Lower bounds from spin-reflection positivity for a sawtooth ring of 7 triangles in the attractive Hubbard model

The 14 sites have one orbital each, and the 21 bonds are 1–2–…–7, 1–7, 1–8, 1–9, 2–8, 2–10, 3–10, 3–11, 4–11, 4–12, 5–12, 5–13, 6–13, 6–14, 7–9 and 7–14. The Hamiltonian is H = −t Σ hᵢⱼ + U Σ nᵢ↑nᵢ↓, where hᵢⱼ = Σσ (c†ᵢσ cⱼσ + h.c.) hops along a bond. Here t = 1 and U = −3, so energies are in units of t.

E(N) is the lowest energy of this finite lattice model with N electrons. We certify E(4) and its even neighbours.

Bounds are rounded outwards (lower ones down, upper ones up), unless marked ≈. Differences and percentages come from the printed numbers, and errors marked < are rounded up.

Every multiplet of 4 electrons has a state with two of each spin. Its amplitudes form a 91×91 matrix W, indexed by the up and down occupations a and b. H acts as L(W) = TW + WT + D∘W, where T is the one-body operator for two spinless fermions, ∘ multiplies entries and D(a, b) = −3a·b. So D is minus a Gram matrix.

Replacing a Hermitian W by |W| can't raise that term and changes no other, so some lowest state has W₀ ⪰ 0 (Lieb). If W ≻ 0 and L(W) ⪰ eW, then E(4) tr(W₀W) = tr(W₀L(W)) ≥ e tr(W₀W). This matrix form of Barta's bound needs only 91×91 factorizations for 8,281 amplitudes. The one-electron levels are −3.236, −2.530 (twice), −1.044 (twice), −0.104 (twice), 1.236, 1.283 (twice), 1.489 (twice) and 1.906 (twice). W = 1 has L(W) = 2T − 6, so the lowest two give e ≈ 2×(−5.766) − 6 = −17.532. The best determinant found gives −12.72749 and a converged Lanczos vector −13.39101. Errors below are measured from the latter, as shares of the correlation energy between the two, 0.66352.

The matrix exp(−βT) is a number-projected BCS state, and multiplying its entries by exp(−gD), a Gutzwiller factor, keeps it positive. With tr W² = 1 and δ = 10⁻⁷ added to the diagonal, the largest e and the Rayleigh quotient bracket E(4) (a dash is below −100):

β | g = 0 | g = 0.05 | g = 0.1 | g = 0.2 | g = 0.3
0.3 | [−14.6, −11.3] | [−14.8, −10.9] | [−15.0, −10.4] | [−15.4, −9.5] | [−15.8, −8.7]
0.5 | [−18.1, −12.61] | [−14.00, −12.43] | [−14.19, −12.1] | [−14.7, −11.2] | [−15.1, −10.2]
0.7 | [−50, −12.94] | [−18.3, −12.99] | [−13.83, −12.89] | [−14.20, −12.2] | [−14.7, −11.3]
1.5 | [–, −12.92] | [−36, −13.17] | [−17.7, −13.321] | [−13.84, −13.21] | [−14.13, −12.58]
3 | [–, −12.81] | [−43, −13.07] | [−26, −13.24] | [−19.6, −13.24] | [−17.6, −12.72]
10 | [–, −12.75] | [−55, −13.01] | [−34, −13.19] | [−22.6, −13.22] | [−19.0, −12.73]

The best lower bound here, at β = 0.7 and g = 0.1, errs by 66%, and the best upper bound, at β = 1.5 and g = 0.1, by 11%. The latter state's own lower bound is worse than that of W = 1. Lanczos vectors grown from W = 1 needn't be positive, so δ is tuned for their lower bounds.

steps | least eigenvalue of W | δ | E(4) ≥ | error | E(4) ≤ | error
4 | −0.02 | 0.1 | −14.21 | 123% | −12.861 | 80%
8 | −9×10⁻⁴ | 0.03 | −14.00 | 92% | −13.379 | 1.8%
12 | 6×10⁻⁴ | 0.003 | −13.443 | 7.8% | −13.39094 | 0.011%
16 | 6×10⁻⁴ | 10⁻⁴ | −13.3928 | 0.27% | −13.39101 | <0.002%

After 40 Lanczos steps, W's eigenvalues begin 0.661, 0.661, 0.196, 0.117 and 0.117. With δ = 10⁻⁷ it proves −13.39102 ≤ E(4) ≤ −13.39101, in 0.03 s. Other sectors go the same way.

N | size of W | free electrons | E(N) ≥ | E(N) ≤ | E(N) − E(N − 2)
2 | 14 | −6.472 | −7.0105 | −7.0104 | –
4 | 91 | −11.532 | −13.3911 | −13.3910 | [−6.3807, −6.3805]
6 | 364 | −16.592 | −19.5722 | −19.5721 | [−6.1812, −6.1810]
8 | 1001 | −18.680 | −23.8238 | −23.8237 | [−4.2517, −4.2515]

So at N = 4 the next pair costs 0.1993 to 0.1997 more than the last, against 0.000 for free electrons.